Excited levels of a Coulomb-plus-two-thirds-power potential for bottomonium, bounded by tangent power laws

In the continuum in three dimensions, H = −0.2∇² + V(r), in GeV and GeV⁻¹, for two quarks of mass 5, with V(r) = −0.4/r + 0.4r^(2/3). A level (n,ℓ) has n radial nodes and angular momentum ℓ. Bound (0,5), (1,4), (2,2), (2,3), (4,0), (1,5), (0,8), (3,4) and (2,8), with errors relative to each level's kinetic energy.

Bounds are rounded outwards (lower ones down, upper ones up). Errors and gaps come from the printed numbers.

Here V′ = 0.4/r² + 4/(15r^(1/3)) is positive, and V″ = −4(9/r³ + 1/r^(4/3))/45. If V is a convex function of h(r), each tangent c + a h lies below V and bounds every level from below, by min–max. Concavity gives upper bounds. Any contact radius t is valid. The tables round the best t, and give the tangent's a and c, the level in the potential a h, and the bound that results. Errors are measured from the middle of the node count's intervals, in the last table.

For h = −1/r, rV″ + 2V′ = 4/(9r^(1/3)) is positive, so V is convex in h. Then a = 0.4 + 4t^(5/3)/15 and c = 2t^(2/3)/3. The Coulomb levels give E ≥ c − 1.25a²/N², with N = n + ℓ + 1. This is best where t³V′ = 0.4t + 4t^(8/3)/15 equals 0.4N².
level | N | t | a | c | level of a h | lower | error
(0,5) | 6 | 4.3 | 3.432 | 1.7629 | −0.4090 | 1.353 | 9.5%
(1,4) | 6 | 4.3 | 3.432 | 1.7629 | −0.4090 | 1.353 | 27%
(2,2) | 5 | 3.7 | 2.7603 | 1.5948 | −0.3810 | 1.213 | 48%
(2,3) | 6 | 4.3 | 3.432 | 1.7629 | −0.4090 | 1.353 | 42%
(4,0) | 5 | 3.7 | 2.7603 | 1.5948 | −0.3810 | 1.213 | 73%
(1,5) | 7 | 4.8 | 4.042 | 1.8970 | −0.4168 | 1.480 | 23%
(0,8) | 9 | 5.9 | 5.537 | 2.1768 | −0.4731 | 1.703 | 6.6%
(3,4) | 8 | 5.4 | 4.8323 | 2.0520 | −0.4561 | 1.595 | 45%
(2,8) | 11 | 6.9 | 7.069 | 2.4162 | −0.5162 | 1.900 | 26%

For h = r², rV″ − V′ = −1.2/r² − 16/(45r^(1/3)) is negative, so V is concave in h. Then a = (3/t³ + 2/t^(4/3))/15 and c = 4t^(2/3)/15 − 0.6/t. The oscillator gives E ≤ c + M√(0.2a), with M = 4n + 2ℓ + 3. This is best where t³V′ = 0.4t + 4t^(8/3)/15 equals 0.1M².
level | M | t | a | c | level of a h | upper | error
(0,5) | 13 | 4.5 | 0.02014 | 0.5935 | 0.8251 | 1.419 | 6.7%
(1,4) | 15 | 5.1 | 0.016696 | 0.6725 | 0.8668 | 1.540 | 17%
(2,2) | 15 | 5.1 | 0.016696 | 0.6725 | 0.8668 | 1.540 | 29%
(2,3) | 17 | 5.6 | 0.0145466 | 0.7338 | 0.9169 | 1.651 | 25%
(4,0) | 19 | 6.1 | 0.012844 | 0.7919 | 0.9630 | 1.755 | 41%
(1,5) | 17 | 5.6 | 0.0145466 | 0.7338 | 0.9169 | 1.651 | 15%
(0,8) | 19 | 6.1 | 0.012844 | 0.7919 | 0.9630 | 1.755 | 4.3%
(3,4) | 23 | 7.1 | 0.010330 | 0.9006 | 1.0454 | 1.946 | 24%
(2,8) | 27 | 8.1 | 0.0085728 | 1.0015 | 1.1180 | 2.120 | 15%

For h = r, V″ = −4(9/r³ + 1/r^(4/3))/45 is negative, so V is concave in h. Then a = 0.4/t² + 4/(15t^(1/3)) and c = 2t^(2/3)/15 − 0.8/t. By scaling, E ≤ c + 0.2ε(5a)^(2/3), where ε is a node-count bound for −∇² + r.
level | ε | t | a | c | level of a h | upper | error
(0,5) | 6.4931 | 4.5 | 0.18127 | 0.1856 | 1.2162 | 1.402 | 2.5%
(1,4) | 6.9993 | 4.9 | 0.17366 | 0.2214 | 1.2741 | 1.496 | 6.9%
(2,2) | 6.8689 | 4.8 | 0.17545 | 0.2127 | 1.2589 | 1.472 | 13%
(2,3) | 7.5047 | 5.3 | 0.16719 | 0.2544 | 1.3319 | 1.587 | 10%
(4,0) | 7.9442 | 5.7 | 0.16159 | 0.2851 | 1.3783 | 1.664 | 22%
(1,5) | 7.637 | 5.4 | 0.165715 | 0.2622 | 1.3474 | 1.610 | 5.6%
(0,8) | 8.3982 | 6.1 | 0.156696 | 0.31399 | 1.42747 | 1.7415 | 1.5%
(3,4) | 9.1684 | 6.7 | 0.15036 | 0.3545 | 1.5161 | 1.871 | 9.5%
(2,8) | 10.383 | 7.8 | 0.141038 | 0.42184 | 1.64522 | 2.068 | 5.2%

A validated node count gives the true levels. They are shown with the gap between the best bounds above, the uncertified kinetic energy and mean radius, and the local power 1 + rV″/V′ there:
level | E between | envelope gap | ⟨T⟩ | ⟨r⟩ | power
(0,5) | 1.3916 and 1.3917 | 12% | 0.407 | 4.47 | 0.48
(1,4) | 1.4665 and 1.4666 | 34% | 0.426 | 4.89 | 0.51
(2,2) | 1.4163 and 1.4164 | 61% | 0.426 | 4.75 | 0.50
(2,3) | 1.5404 and 1.5405 | 52% | 0.446 | 5.30 | 0.52
(4,0) | 1.5617 and 1.5618 | 95% | 0.475 | 5.56 | 0.53
(1,5) | 1.5847 and 1.5848 | 29% | 0.449 | 5.43 | 0.53
(0,8) | 1.73450 and 1.73451 | 8.1% | 0.476 | 6.07 | 0.55
(3,4) | 1.8232 and 1.8233 | 55% | 0.504 | 6.73 | 0.57
(2,8) | 2.0397 and 2.0398 | 31% | 0.547 | 7.79 | 0.59

Of the eight steps between these levels in order of energy, the envelopes prove (1,5) < (0,8) and (3,4) < (2,8). Convexity in −1/r itself (Baumgartner–Grosse–Martin) puts (1,4) above (0,5) and (2,3) above (1,4), in fact by 0.075 and 0.074. Concavity in r² puts (2,2) below (1,4) and (2,3) below (1,5), in fact by 0.050 and 0.044.